Two electrons in a cavity of radius 1, lowest ³Pᵉ state: a lower bound from the local energy, built term by term

Electrons 1 and 2 move around a fixed centre. Their distances from it are a and b, and from each other u, and ∇ acts on the coordinates of both. A hard wall confines them to a ≤ 1 and b ≤ 1. E is the lowest level with orbital angular momentum 1 and even parity. In atomic units
  H = −∇²/2 + V, with V = 1/u.
A large variational calculation gives E ≈ 21.5198 (computed). The task is to prove a lower bound without a basis set.

The configurations are |a − b| ≤ u ≤ a + b, with a ≤ 1 and b ≤ 1. The cosines of the triangle's angles at 1, 2 and the centre are c₁ = (a² + u² − b²)/(2au), c₂ = (b² + u² − a²)/(2bu) and c = (a² + b² − u²)/(2ab). The Cartesian coordinates x₁, y₁, x₂, y₂ are measured from the centre. The lowest state with angular momentum 0 about the z axis is unique and has no nodes beyond those that its symmetry forces, so it is χ times a function of a, b and u that is symmetric in a and b, where χ = x₁y₂ − y₁x₂. As ∇²χ = 0, ∇²(χf) = χΔf, where Δf = ∇²f + 2∇χ·∇f/χ. Then
  |∇a|² = 1, |∇b|² = 1, |∇u|² = 2, ∇a·∇b = 0, ∇a·∇u = c₁, ∇b·∇u = c₂, Δa = 4/a, Δb = 4/b, Δu = 8/u.

The local energy of φ = χ exp(−S) is
  W = Hφ/φ = V + ΔS/2 − |∇S|²/2.
For any state ψ of this form, integration by parts gives ⟨ψ|H − W|ψ⟩ = ∫|∇ψ − ψ∇φ/φ|²/2 ≥ 0, so E ≥ inf W (Barta's inequality). Here S must be finite inside the region. It may have cusps, but no kink across a surface, which would add a delta function to W. W is concave in the coefficients of S, so optimizing them is a convex problem with one constraint for each configuration, and only a few constraints are active. Adding a multiple of f to S changes W at the rate Δf/2 − ∇S·∇f. It can raise the best bound by at most its coefficient times the sum of these rates, weighted by the active constraints' Lagrange multipliers. Limits are for ε → 0⁺. Where W diverges, the constraint is that its leading coefficient is not negative, and the rates are those of that coefficient. The rates use the printed coefficients. Multipliers and optimized values are only computed. The multipliers add up to 1, apart from those where W diverges, and negligible ones are left out. “Proved” means that W ≥ the bound, with its denominators cleared, was verified rigorously for all configurations by Bernstein subdivision. Proved bounds are rounded down, and the gaps and their percentages come from the bounds and E as printed.

Start with S = αu + β(ln(1 − a²) + ln(1 − b²)), for which
  W = (4α + 1)/u − α² − 5β/(1 − a²) + 2αβac₁/(1 − a²) − 2(β² + β)a²/(1 − a²)² − 5β/(1 − b²) + 2αβbc₂/(1 − b²) − 2(β² + β)b²/(1 − b²)².
With β = −1 and α = 0.8, E ≥ 14.7 is proved, which leaves a gap of 6.8 to the computed E.
At the optimum, the active constraints are:
  (1) a = 0.48, b = 0.48, u = 0.96 (in line on opposite sides of the centre): multiplier 1
  (2) a = 1 − ε, b = 1 − ε, u = ε (electrons 1 and 2 together, both at the wall): ε²W → −β² − β, multiplier 9.4
Constraint (1) lies on a = b, u = 2b, where
  W = (4α + 1)/(2b) − 10β/(1 − b²) − 4βb²/(1 − b²)² − (α − 2βb/(1 − b²))².

Each new term comes from a scan of simple ones, with constants sized from the variational wave function. Every candidate in turn is added, with all the coefficients roughly optimized, and one is picked by how much of the gap it closes, with a penalty for a long Δf. The other candidates shown are sampled afterwards, favouring those that gain, but leaving out any that beat it or nearly tie. Pairs of the candidates shown are tried too, though some may be skipped. A pair is kept only if it looks clearly better than those tried that include the term picked and have no tiny coefficient. The search also tries dropping a term that it added earlier, or changing any constant in it. These tries are reported only when they are adopted.

Round 1. About 120 candidates are tried for a term γf, including these:
  f = (a² − b²)², Δf = 8a² + 8b².
  f = (a − b)²/(3 + a + b)², Δf = 8(a − b)/(a(3 + a + b)²) − 8(a − b)/(b(3 + a + b)²) + 4/(3 + a + b)² − 8(a − b)²/(a(3 + a + b)³) − 8(a − b)²/(b(3 + a + b)³) + 12(a − b)²/(3 + a + b)⁴. It makes εW → −64γ/343 at a = 0.5 + ε, b = ε, u = 0.5, so γ ≤ 0.
  f = a² + b², Δf = 20.
  f = abu/(5 + a + b + u)². It makes εW → γ/72 at a = 0.5 + ε, b = ε, u = 0.5, so γ ≥ 0.
  f = ab, Δf = 4a/b + 4b/a. It makes εW → γ at a = 0.5 + ε, b = ε, u = 0.5, so γ ≥ 0.
  f = au/(5 + a + u)² + bu/(5 + b + u)². It makes εW → 4γ/121 at a = 0.5 + ε, b = ε, u = 0.5, so γ ≥ 0.
  f = ln(1 + a + b − u), Δf = 4/(a(1 + a + b − u)) + 4/(b(1 + a + b − u)) − 8/(u(1 + a + b − u)) − 2(2 − c₁ − c₂)/(1 + a + b − u)². It makes εW → 2γ at a = 0.5 + ε, b = ε, u = 0.5, so γ ≥ 0.
With all the coefficients optimized again:
  f | rates at (1), (2) | weighted sum | best γ | bound
  (a² − b²)² | 1.8, 0 | 1.8 | 0.41 | 15.4
  (a − b)²/(3 + a + b)² | 0.13, 0 | 0.13 | no gain (meaning under about 1% of what is left to gain)
  a² + b² | 6.1, 0 | 6.1 | 1.1 | 21.0
  abu/(5 + a + b + u)² | 0.041, 0 | 0.041 | 75 | 17.6
  ab | 2.0, 0 | 2 | 2.1 | 18.8
  au/(5 + a + u)² + bu/(5 + b + u)² | 0.091, 0 | 0.091 | 33 | 17.3
  ln(1 + a + b − u) | 4.2, 0 | 4.2 | 1.4 | 18.3
Keep a² + b², so that S = αu + β(ln(1 − a²) + ln(1 − b²)) + γ(a² + b²).
With γ = 1.1, β = −1 and α = −0.1, E ≥ 20.97 is proved, which leaves a gap of 0.55.
At the optimum, the active constraints are:
  (1) a = 0.665, b = 0.665, u = 0.854 (80° apart as seen from the centre): multiplier 1
  (2) a = 1 − ε, b = 1 − ε, u = ε (electrons 1 and 2 together, both at the wall): ε²W → −β² − β, multiplier 5.7
Constraint (1) lies on a = b, where
  W = −α²(4b² − u²)/(4b²) + (4α + 1)/u + 10γ − 10β/(1 − b²) − 4βb²/(1 − b²)² − (0.5αu/b + 2γb − 2βb/(1 − b²))².

Round 2. About 120 candidates are tried for a term δf, including these:
  f = a²u + b²u, Δf = 8a²/u + 8b²/u + 20u + 4ac₁ + 4bc₂.
  f = ab/(a + b), Δf = 4a/(b(a + b)) + 4b/(a(a + b)) − 6a/(a + b)² − 6b/(a + b)² + 4ab/(a + b)³. It makes εW → 2δ at a = 0.5 + ε, b = ε, u = 0.5, so on its own it needs δ ≥ 0.
  f = ln(1 + a²) + ln(1 + b²), Δf = 10/(1 + a²) − 4a²/(1 + a²)² + 10/(1 + b²) − 4b²/(1 + b²)².
  f = (a² − b²)².
  f = u²/(3 + a + b)², Δf = 20/(3 + a + b)² − 8u²/(a(3 + a + b)³) − 8u²/(b(3 + a + b)³) − 8u(c₁ + c₂)/(3 + a + b)³ + 12u²/(3 + a + b)⁴. It makes εW → −8δ/343 at a = 0.5 + ε, b = ε, u = 0.5, so δ ≤ 0.
  f = b²/(5 + a + u)² + a²/(5 + b + u)². It makes εW → −8δ/1331 at a = 0.5 + ε, b = ε, u = 0.5, so on its own it needs δ ≤ 0.
  f = (a − b)²/(3 + a + b), Δf = 8(a − b)/(a(3 + a + b)) − 8(a − b)/(b(3 + a + b)) + 4/(3 + a + b) − 4(a − b)²/(a(3 + a + b)²) − 4(a − b)²/(b(3 + a + b)²) + 4(a − b)²/(3 + a + b)³. It makes εW → −30δ/49 at a = 0.5 + ε, b = ε, u = 0.5, so δ ≤ 0.
With all the coefficients optimized again:
  f | rates at (1), (2) | weighted sum | best δ | bound
  a²u + b²u | 1.6, 0 | 1.6 | 0.092 | 21.15
  ab/(a + b) | −0.76, 0 | −0.76 | no gain
  ln(1 + a²) + ln(1 + b²) | −0.89, 0 | −0.89 | −0.35 | 21.27
  (a² − b²)² | 3.5, 0 | 3.5 | 0.067 | 21.23
  u²/(3 + a + b)² | 0.088, 0 | 0.088 | no gain
  b²/(5 + a + u)² + a²/(5 + b + u)² | −0.0022, 0 | −0.0022 | −9.5 | 21.01
  (a − b)²/(3 + a + b) | 0.46, 0 | 0.46 | no gain
Some of their pairs, including the one that looked best, as δf + ηg:
  f | g | best δ, η | bound
  (a² − b²)² | b²/(5 + a + u)² + a²/(5 + b + u)² | 0.10, −8.5 | 21.36
  a²u + b²u | ln(1 + a²) + ln(1 + b²) | 0.034, −0.32 | 21.30
  a²u + b²u | (a² − b²)² | 0.088, 0.067 | 21.38
  ab/(a + b) | ln(1 + a²) + ln(1 + b²) | 0.024, −0.42 | 21.30
Keep a²u + b²u and (a² − b²)², so that S = αu + β(ln(1 − a²) + ln(1 − b²)) + γ(a² + b²) + δ(a²u + b²u) + η(a² − b²)².
With η = 0.067, δ = 0.09, γ = 1.022, β = −1 and α = −0.19, E ≥ 21.377 is proved, which leaves a gap of 0.14.
At the optimum, the active constraints are:
  (1) a = 0.63, b = 0.62, u = 0.71 (69° apart as seen from the centre): multiplier 0.63
  (2) a = 0.79, b = 0.02, u = 0.77 (in line on the same side of the centre): multiplier 0.27
  (3) a = 0.81, b = 0.81, u = 1.62 (in line on opposite sides of the centre): multiplier 0.1
  (4) a = 1 − ε, b = 1 − ε, u = ε (electrons 1 and 2 together, both at the wall): ε²W → −β² − β, multiplier 3.8

Round 3. About 120 candidates are tried for a term ζf, including these:
  f = ln(1 + a² + u²) + ln(1 + b² + u²), Δf = 30/(1 + a² + u²) − 4a²/(1 + a² + u²)² − 8u²/(1 + a² + u²)² − 8auc₁/(1 + a² + u²)² + 30/(1 + b² + u²) − 4b²/(1 + b² + u²)² − 8u²/(1 + b² + u²)² − 8buc₂/(1 + b² + u²)².
  f = ln(1 + a + b − u). It makes εW → 2ζ at a = 0.5 + ε, b = ε, u = 0.5, so ζ ≥ 0.
  f = ln(2 + u²), Δf = 20/(2 + u²) − 8u²/(2 + u²)².
  f = ln(2 + a² + b²), Δf = 20/(2 + a² + b²) − 4a²/(2 + a² + b²)² − 4b²/(2 + a² + b²)².
  f = ln(0.1 + a + b − u), Δf = 4/(a(0.1 + a + b − u)) + 4/(b(0.1 + a + b − u)) − 8/(u(0.1 + a + b − u)) − 2(2 − c₁ − c₂)/(0.1 + a + b − u)². It makes εW → 20ζ at a = 0.5 + ε, b = ε, u = 0.5, so ζ ≥ 0.
With all the coefficients optimized again:
  f | rates at (1), (2), (3), (4) | weighted sum | best ζ | bound
  ln(1 + a² + u²) + ln(1 + b² + u²) | 3.9, 0.32, −20, 0 | 0.54 | 0.027 | 21.387
  ln(1 + a + b − u) | −1.8, 91, 2.5, 0 | 24 | no gain
  ln(2 + u²) | 1.6, 0.11, −7.5, 0 | 0.29 | 0.080 | 21.394
  ln(2 + a² + b²) | 0.39, 0.058, −3.6, 0 | −0.099 | −0.35 | 21.414
  ln(0.1 + a + b − u) | −5.7, 590, 25, 0 | 160 | no gain
Keep ln(2 + a² + b²), so that S = αu + β(ln(1 − a²) + ln(1 − b²)) + γ(a² + b²) + δ(a²u + b²u) + η(a² − b²)² + ζ ln(2 + a² + b²).
With ζ = −0.35, η = 0.066, δ = 0.066, γ = 1.18, β = −1 and α = −0.176, E ≥ 21.408 is proved, which leaves a gap of 0.11.
At the optimum, the active constraints are:
  (1) a = 0.698, b = 0.698, u = 0.893 (80° apart as seen from the centre): multiplier 0.59
  (2) a = 0.795, b = 0.017, u = 0.812 (in line on opposite sides of the centre): multiplier 0.26
  (3) a = 0.22, b = 0.22, u = 0.44 (in line on opposite sides of the centre): multiplier 0.13
  (4) a = 0.82, b = 0.82, u = 1.64 (in line on opposite sides of the centre): multiplier 0.02
  (5) a = 1 − ε, b = 1 − ε, u = ε (electrons 1 and 2 together, both at the wall): ε²W → −β² − β, multiplier 3.8

Round 4. About 110 candidates are tried for a term κf, including these:
  f = ln(0.3 + a²) + ln(0.3 + b²), Δf = 10/(0.3 + a²) − 4a²/(0.3 + a²)² + 10/(0.3 + b²) − 4b²/(0.3 + b²)².
  f = (b − u)³/(0.2 + a)² + (a − u)³/(0.2 + b)². It makes εW → 150κ/49 at a = 0.5 + ε, b = ε, u = 0.5, so κ ≥ 0.
  f = a²u² + b²u², Δf = 20a² + 20b² + 20u² + 8auc₁ + 8buc₂.
  f = abu, Δf = 8ab/u + 4au/b + 4bu/a + 2ac₂ + 2bc₁. It makes εW → κ/2 at a = 0.5 + ε, b = ε, u = 0.5, so κ ≥ 0.
  f = (a − b)²/(3 + a + b)². It makes εW → −64κ/343 at a = 0.5 + ε, b = ε, u = 0.5, so κ ≤ 0.
  f = abu/(0.5 + a + b + u)². It makes εW → 2κ/9 at a = 0.5 + ε, b = ε, u = 0.5, so κ ≥ 0.
  f = b/(2 + a + u) + a/(2 + b + u). It makes εW → 38κ/75 at a = 0.5 + ε, b = ε, u = 0.5, so κ ≥ 0.
With all the coefficients optimized again:
  f | rates at (1), (2), (3), (4), (5) | weighted sum | best κ | bound
  ln(0.3 + a²) + ln(0.3 + b²) | −5.4, 10, 25, −16, 0 | 2.3 | 0.034 | 21.435
  (b − u)³/(0.2 + a)² + (a − u)³/(0.2 + b)² | −2.4, 220, 4.3, 17, 0 | 57 | 0.0015 | 21.417
  a²u² + b²u² | 2.4, 3.0, 3.4, −70, 0 | 1.2 | 0.0092 | 21.419
  abu | −1.2, 77, 2.4, −18, 0 | 19 | 0.013 | 21.419
  (a − b)²/(3 + a + b)² | 0.10, −15, 0.17, 0.093, 0 | −3.8 | −0.066 | 21.419
  abu/(0.5 + a + b + u)² | −0.21, 16, 0.58, −0.60, 0 | 4.1 | 0.070 | 21.419
  b/(2 + a + u) + a/(2 + b + u) | −0.49, 20, 5.1, −0.70, 0 | 5.6 | 0.23 | 21.445
Keep b/(2 + a + u) + a/(2 + b + u), so that S = αu + β(ln(1 − a²) + ln(1 − b²)) + γ(a² + b²) + δ(a²u + b²u) + η(a² − b²)² + ζ ln(2 + a² + b²) + κ(b/(2 + a + u) + a/(2 + b + u)).
With κ = 0.2, ζ = −0.84, η = 0.072, δ = 0.05, γ = 1.336, β = −1 and α = −0.146, E ≥ 21.442 is proved, which leaves a gap of 0.078.
At the optimum, the active constraints are:
  (1) a = 0.803, b = 0.497, u = 0.872 (81° apart as seen from the centre): multiplier 0.49
  (2) a = 0.44, b = 0.44, u = 0.63 (91° apart as seen from the centre): multiplier 0.33
  (3) a = 0.73, b = 0.73, u = 0.9 (76° apart as seen from the centre): multiplier 0.16
  (4) a = 0.84, b = 0.84, u = 1.68 (in line on opposite sides of the centre): multiplier 0.02
  (5) a = 1 − ε, b = 1 − ε, u = ε (electrons 1 and 2 together, both at the wall): ε²W → −β² − β, multiplier 2.9

Round 5. About 100 candidates are tried for a term νf, including these:
  f = ln(2 + a² + b² + u²), Δf = 4(20 + 9a² + 9b² + 6u²)/(2 + a² + b² + u²)².
  f = 1/(2 + a + u) + 1/(2 + b + u), Δf = −4/(a(2 + a + u)²) − 8/(u(2 + a + u)²) + 2(3 + 2c₁)/(2 + a + u)³ − 4/(b(2 + b + u)²) − 8/(u(2 + b + u)²) + 2(3 + 2c₂)/(2 + b + u)³.
  f = au/(0.5 + a + u) + bu/(0.5 + b + u).
  f = b²/(2 + a + u)² + a²/(2 + b + u)².
  f = au/(2 + a + u) + bu/(2 + b + u).
With all the coefficients optimized again:
  f | rates at (1), (2), (3), (4), (5) | weighted sum | best ν | bound
  ln(2 + a² + b² + u²) | −1.4, 4.3, −1.6, −9.8, 0 | 0.28 | 0.15 | 21.471
  1/(2 + a + u) + 1/(2 + b + u) | 0.567, −1.04, 0.663, 1.88, 0 | 0.078 | 0.43 | 21.477
  au/(0.5 + a + u) + bu/(0.5 + b + u) | −1.3, 2.5, −1.9, −7.5, 0 | −0.27 | −0.044 | 21.453
  b²/(2 + a + u)² + a²/(2 + b + u)² | −0.22, 0.50, −0.14, −0.23, 0 | 0.030 | 0.18 | 21.448
  au/(2 + a + u) + bu/(2 + b + u) | −0.78, 1.8, −1.2, −6.2, 0 | −0.10 | −0.053 | 21.449
Keep 1/(2 + a + u) + 1/(2 + b + u), so that S = αu + β(ln(1 − a²) + ln(1 − b²)) + γ(a² + b²) + δ(a²u + b²u) + η(a² − b²)² + ζ ln(2 + a² + b²) + κ(b/(2 + a + u) + a/(2 + b + u)) + ν(1/(2 + a + u) + 1/(2 + b + u)).
With ν = 0.43, κ = 0.5, ζ = −1.16, η = 0.069, δ = 0.015, γ = 1.453, β = −1 and α = −0.021, E ≥ 21.476 is proved, which leaves a gap of 0.044.
The search went further, but those steps are left out, as each gained little or was not proved.

In all, S = −0.021u − (ln(1 − a²) + ln(1 − b²)) + 1.453(a² + b²) + 0.015(a²u + b²u) + 0.069(a² − b²)² − 1.16 ln(2 + a² + b²) + 0.5(b/(2 + a + u) + a/(2 + b + u)) + 0.43(1/(2 + a + u) + 1/(2 + b + u))
gives E ≥ 21.476. The gap is 0.64% of the first one. Optimized, all the terms give 21.477, and leaving out one that was added earlier would give:
  without a² + b²: 21.03
  without a²u + b²u: 21.454
  without (a² − b²)²: 21.26
  without ln(2 + a² + b²): 21.381
  without b/(2 + a + u) + a/(2 + b + u): 21.426